Onsager's lower bound for the oganesson atom

The oganesson atom has 118 electrons and a fixed nucleus, with H = Σᵢ(−½∇ᵢ² − 118/rᵢ) + W (continuum, nonrelativistic, atomic units), where W sums 1/rᵢⱼ over 6903 pairs. Bound its lowest energy E by replacing W with a one-electron potential.

Bounds are rounded outwards (lower ones down, upper ones up). Gaps and percentages come from the printed numbers.

The Hartree–Fock determinant [Rn] 5f¹⁴ 6d¹⁰ 7s² 7p⁶ ¹S gives E ≤ −46324. Its repulsion, 16961, is a spherical Hartree energy of 17607 less X = 646 for exchange and self-interaction. Dropping W leaves hydrogenic shells with 2, 8, 18, 32, 50 and 8 electrons, so E ≥ −118²(2/2 + 8/8 + 18/18 + 32/32 + 50/50 + 8/72) ≥ −71168.

Smear each electron into a unit cloud ∝ exp(−|x − xᵢ|²/s²). By Newton's theorem two clouds repel by at most 1/rᵢⱼ, and the 118 clouds minus any screening charge σ have positive Coulomb energy, a square that we drop. If σ is a sum of Gaussians with charges q and radii a,

W ≥ Σᵢu(rᵢ) − D,  u(r) = Σq erf(r/√(a² + s²))/r − 1/(√(2π)s),  D = ΣΣqq′/√(π(a² + a′²)).

The electrons are now independent, so E is at least the sum of the 118 lowest levels of −½∇² − 118/r + u, less D. One Gaussian, with q = 86.1, a = 0.19 and s = 0.048, makes u = 86.1 erf(r/√0.038404)/r − 1/(0.048√(2π)) and D = 86.1²/(0.19√(2π)) ≤ 15565.49. Sturm counts bound the levels from below, per electron: 1s² −6475.49, 2s² −1265.65, 2p⁶ −1262.12, 3s² −343.77, 3p⁶ −337.08, 3d¹⁰ −323.03, 4s² −102.38, 4p⁶ −95.79, 4d¹⁰ −81.54, 4f¹⁴ −56.61, 5s² −51.90, 5p⁶ −49.10, 5d¹⁰ −43.57, 5f¹⁴ −35.68, 6s² −34.15, 6p⁶ −32.78, 6d¹⁰ −30.11, 5g⁸ −28.79, so E ≥ −33512.78 − 15565.49 ≥ −49079.

Mean radii run from 0.013 to 2.8, so let each electron take, at each r, the allowed s that makes u largest. Each row refits the parameters (the first four rows start from the later ones), and its gap is measured from −46324.

Gaussians in σ | total charge | allowed widths | E ≥ | gap | gap/X | seconds
1 | 86.1 | 0.048 | −49079 | 2755 | 4.26 | 0.6
6 | 116.22 | 0.038 | −47838 | 1514 | 2.34 | 0.6
6 | 116.77 | 0.022, 0.084 | −47267 | 943 | 1.46 | 1
6 | 116.9 | 0.017, 0.044, 0.15 | −47109 | 785 | 1.22 | 1
1 | 84.7 | all | −48598 | 2274 | 3.52 | 0.4
2 | 104.4 | all | −47213 | 889 | 1.38 | 0.5
3 | 111.4 | all | −47000 | 676 | 1.05 | 1
4 | 114.3 | all | −46967 | 643 | 0.995 | 2
5 | 117.1 | all | −46957 | 633 | 0.980 | 2
6 | 117.4 | all | −46955 | 631 | 0.977 | 3

Of the first row's gap, more Gaussians alone remove 45%, free widths alone 17%, and both 77%.

With the single width 0.038, (q, a) = (0.72, 0.034), (4, 0.045), (12.9, 0.073), (34.4, 0.17), (42.7, 0.48), (21.5, 1.4) gives D ≤ 16702.44 and, per electron, the lower bounds 1s² −6367.18, 2s² −1191.18, 2p⁶ −1178.54, 3s² −329.47, 3p⁶ −317.62, 3d¹⁰ −290.89, 4s² −102.10, 4p⁶ −95.39, 4d¹⁰ −81.28, 4f¹⁴ −59.61, 5s² −34.01, 5p⁶ −30.88, 5d¹⁰ −24.74, 5f¹⁴ −16.41, 6s² −15.02, 6p⁶ −13.88, 6d¹⁰ −11.92, 7s² −11.03, 7p⁶ −10.84, so E ≥ −31135.46 − 16702.44 ≥ −47838.

The last row's (q, a) = (1.6, 0.012), (5.1, 0.032), (13.8, 0.077), (32.8, 0.18), (42.1, 0.48), (22, 1.4) gives D ≤ 17598.59 (the unrounded sum of self-energies near 85.1, 324, 987, 2384, 1473, 138 and cross terms near 269, 320, 328, 158, 28.4, 952, 1032, 504, 90.4, 2609, 1349, 244, 3039, 577, 706). At a few radii, with one term for each Gaussian and the smeared electron's self-energy last, adding the terms as rounded:

r | best s | u(r) | screened charge 118 − ru
0.01 | 0.0091 | 104 + 168 + 200 + 205 + 99 + 18 − 44 = 750 | 110.5
0.03 | 0.015 | 52 + 131 + 189 + 203 + 99 + 18 − 27 = 665 | 98.1
0.1 | 0.032 | 16.0 + 50.9 + 125.6 + 183.9 + 97.3 + 17.7 − 12.5 = 478.9 | 70.1
0.3 | 0.080 | 5.3 + 17.0 + 46.0 + 105.9 + 86.5 + 17.4 − 5.0 = 273.1 | 36.1
1 | 0.29 | 1.60 + 5.10 + 13.80 + 32.80 + 41.61 + 14.90 − 1.38 = 108.43 | 9.6
3 | 1.1 | 0.53 + 1.70 + 4.60 + 10.93 + 14.03 + 7.21 − 0.36 = 38.64 | 2.1

Its lowest levels, beside those of the bare nucleus:

subshell | electrons | −118²/2n² | level ≥ | running sum
1s | 2 | −6962 | −6225.19 | −12450.38
2s | 2 | −1741 | −1142.62 | −14735.62
2p | 6 | −1741 | −1116.33 | −21433.60
3s | 2 | −774 | −316.51 | −22066.62
3p | 6 | −774 | −302.49 | −23881.56
3d | 10 | −774 | −275.69 | −26638.46
4s | 2 | −435 | −93.86 | −26826.18
4p | 6 | −435 | −86.74 | −27346.62
4d | 10 | −435 | −73.14 | −28078.02
4f | 14 | −435 | −53.87 | −28832.20
5s | 2 | −278 | −25.49 | −28883.18
5p | 6 | −278 | −22.23 | −29016.56
5d | 10 | −278 | −16.18 | −29178.36
5f | 14 | −278 | −8.18 | −29292.88
6s | 2 | −193 | −5.53 | −29303.94
6p | 6 | −193 | −4.30 | −29329.74
6d | 10 | −193 | −2.19 | −29351.64
7s | 2 | −142 | −0.80 | −29353.24
7p | 6 | −142 | −0.51 | −29356.30

So E ≥ −29356.30 − 17598.59 ≥ −46955, and the gap of 631 is 1.4% of the upper bound's size and 3.7% of the repulsion. Deleting each Gaussian in turn, without refitting, costs 87, 473, 1765, 4389, 2447 and 193.

Evaluating each step in the determinant splits the gap (uncertified):

source | first row | last row
smearing | 972 | 272
square: clouds about their mean | 587 | 353
square: that mean minus σ | 979 | 3
the rest: orbital relaxation, mesh and rounding | 217 | 3

The hole energy, u minus the potential of σ, stands in for exchange. Per electron:

orbital | ⟨r⟩ | s there | exchange | hole energy | ratio
1s | 0.013 | 0.0099 | −41.9 | −64.2 | 1.5
2s | 0.053 | 0.021 | −17.9 | −31.0 | 1.7
2p | 0.045 | 0.019 | −17.9 | −34.4 | 1.9
3s | 0.13 | 0.039 | −9.60 | −17.3 | 1.8
3p | 0.12 | 0.037 | −9.48 | −18.2 | 1.9
3d | 0.10 | 0.032 | −9.38 | −19.3 | 2.1
4s | 0.27 | 0.072 | −5.32 | −9.78 | 1.8
4p | 0.26 | 0.070 | −5.17 | −10.0 | 1.9
4d | 0.25 | 0.067 | −4.93 | −10.2 | 2.1
4f | 0.23 | 0.062 | −4.60 | −10.4 | 2.3
5s | 0.51 | 0.14 | −2.91 | −5.34 | 1.8
5p | 0.52 | 0.14 | −2.76 | −5.30 | 1.9
5d | 0.54 | 0.14 | −2.45 | −5.10 | 2.1
5f | 0.59 | 0.15 | −1.92 | −4.63 | 2.4
6s | 1.0 | 0.29 | −1.25 | −2.48 | 2.0
6p | 1.1 | 0.33 | −1.12 | −2.33 | 2.1
6d | 1.3 | 0.40 | −0.823 | −1.95 | 2.4
7s | 2.4 | 0.81 | −0.389 | −0.879 | 2.3
7p | 2.8 | 0.99 | −0.291 | −0.721 | 2.5

Summed over the determinant's electrons, hole energies overshoot exchange by 45, 125, 167, 172, 85, 21 and 3.6 in shells n = 1, 2, 3, 4, 5, 6 and 7. The Thomas–Fermi energy −0.768745 × 118^(7/3) = −52502 is provably too low, and with Scott's term 118²/2 it becomes −45540, which is provably too high. The gap is 1597 times the 7p orbital's binding energy, 0.395, far too coarse for ionization energies.